The spatial extent of quartet BC from energy bounds alone

BC has a bond of 1.48 Å, with z pointing from B to C. Ĥ is the Coulomb Hamiltonian of 7 electrons (4 more are frozen) in 8 orbitals: 3σ² 4σ² 5σ¹ 1π² of Hartree–Fock (ROHF) in cc-pVTZ, and the 3 virtual combinations closest to the STO-3G space. Its rounded integrals define a finite-basis problem, not the continuum one. Energies are in mEh, with totals counted from E(ROHF) = −62.321 Eh. The spin-averaged Fock levels are 3σ −876 (64% on C), 4σ −445 (59% on B), 5σ −214 (54% on C), 1π −193 (75% on C), 2π 252 (75% on B) and 6σ 742 (57% on B). Percentages are uncertified weights of orbitals on atoms and, below, of vectors in excitations i → a of the ROHF determinant (only the largest are listed).

ψ is the lowest of 352 ⁴A₂ states (in C₂v), and A is the spatial extent, Σr² over the 7 active electrons, about the centre of nuclear charge (in a₀²). Operators are projected on these states. Enclose ⟨A⟩ in ψ from the concavity of the lowest energy of Ĥ + λA, using a sharp floor under the second level and these trial states, found anew at each λ in fixed orbitals: configuration interaction truncated by excitation rank. Bounds are rounded outwards. Widths are taken from the printed bounds; other table entries, intermediate steps and diagnostics use unrounded values.

As exceptions, the worked example's bounds on ⟨A⟩, its δ and each λ* come from the printed numbers. The Ritz bound U is rounded up, and Temple's L down.

Shell by shell, ROHF gives 2×3.154 (3σ) + 2×8.604 (4σ) + 7.892 (5σ) + 2×5.313 (1π) ≈ 42.03. A's spectrum lies between A₋ = 25.7 and A₊ = 53.2. With ψ as a trial state, the lowest ⁴A₂ level of Ĥ + λ(A − 42) obeys E₀(λ) ≤ E₀(0) + λ(⟨A⟩ − 42). So ⟨A⟩ is enclosed by a Ritz bound U ≥ E₀(0) and Temple's L = E − σ²/(β − E) ≤ E₀(±λ), where E and σ are a trial state's mean energy and spread. β is the second level (at λ = 0, 78% 4σ → 5σ) rounded down, and is proved by an untimed Cholesky factorization after lifting the lowest state. λ is in mEh per a₀².

CISDTQ (330 functions) has U = −84.79. At λ = 5, L = −89.855 − 9.7116²/(−2 + 89.855) ≈ −90.93, so ⟨A⟩ ≥ 42 + (−90.93 + 84.79)/5 ≈ 40.77. At λ = −5, L = −81.410 − 8.5607²/(0 + 81.410) ≈ −82.32, so ⟨A⟩ ≤ 42 + (−84.79 + 82.32)/5 ≈ 41.51.
λ | E | σ | β | L | ⟨A⟩
−20 | −83.81 | 6.34 | 7 | −84.26 | ≤ 41.98
−10 | −79.99 | 7.85 | 2 | −80.75 | ≤ 41.60
−5 | −81.41 | 8.56 | 0 | −82.32 | ≤ 41.51
−2 | −83.22 | 8.95 | −1 | −84.20 | ≤ 41.71
0 | −84.79 | 9.18 | −1 | −85.80 | –
2 | −86.63 | 9.41 | −1 | −87.67 | ≥ 40.56
5 | −89.85 | 9.71 | −2 | −90.93 | ≥ 40.77
10 | −96.32 | 10.2 | −3 | −97.43 | ≥ 40.73
20 | −112.63 | 10.9 | −7 | −113.75 | ≥ 40.55

Summed over excited states, the uncertified curvature −E₀″(0) is χ = 2×1.13²/84 (78% 4σ → 5σ) + 2×1.66²/383 (39% 3σ → 5σ) + 2×1.13²/495 (23% 3σ → 5σ) + 2×1.57²/788 (35% 4σ → 6σ) + … ≈ 0.0672. If the uncertainty δ = U − L(0) = 1.01 and χ stayed constant, ±λ would give a width of 2δ/λ + χλ, which is least, 0.74, at λ* = √(2.02/0.0672) ≈ 5.5. Of the actual 0.74, rounding aside, about 52% comes from the errors of L, 46% from curvature and the rest from the error of U.

For each trial space, trying round λ in a range set by λ*, the excitation gap and A's spread, and with the width in units of 0.889, the distance from ROHF's 42.034 to the uncertified true 41.145:
trial | dimension | ms each | δ | λ* | best λ tried | lower | upper | width
ROHF | 1 | <0.1 | no bound, as E > β | – | – | – | – | –
CIS | 14 | 0.3 | 7500 | 470 | 20, −50 | A₋ | 52 | 30
CISD | 83 | 0.7 | 130 | 62 | ±50 | 33 | 45 | 13
CISDT | 220 | 3 | 42 | 35 | 20, −50 | 38.9 | 43.5 | 5.2
CISDTQ | 330 | 5 | 1.0 | 5.5 | ±5 | 40.77 | 41.51 | 0.83

The ROHF value, 42.034, is first excluded by CISDTQ, and that proves that correlation in this space lowers ⟨A⟩ by 0.52 to 1.27 a₀². Of the uncertified shift, −0.889, changes of occupation (chiefly 3σ −0.026, 4σ −0.135, 5σ +0.081, 1π −0.070 and 2π +0.129) supply −0.191. The other −0.698 is off-diagonal, A_pq times the density matrix, with its largest terms from 4σ–5σ (2×1.91×(−0.199) ≈ −0.76), 1π–2π (4×0.549×0.102 ≈ 0.22) and 3σ–5σ (2×2.40×(−0.0440) ≈ −0.21).

Varying B–C, with new orbitals but λ kept near its best value above, CISDTQ gives:
B–C | ROHF value | β − U | δ | λ | lower | upper
1.30 Å | 38.8 | 72 | 0.70 | ±5 | 37.00 | 37.62
1.48 Å | 42.03 | 84 | 1.0 | ±5 | 40.77 | 41.51
1.70 Å | 47.21 | 93 | 0.88 | ±5 | 45.53 | 46.40
2.00 Å | 53.89 | 107 | 0.90 | ±5 | 52.3 | 53.5
2.40 Å | 64.4 | 91 | 0.72 | ±2 | 62.8 | 64.2

So ⟨A⟩ rises at each step from 1.30 Å to 2.40 Å.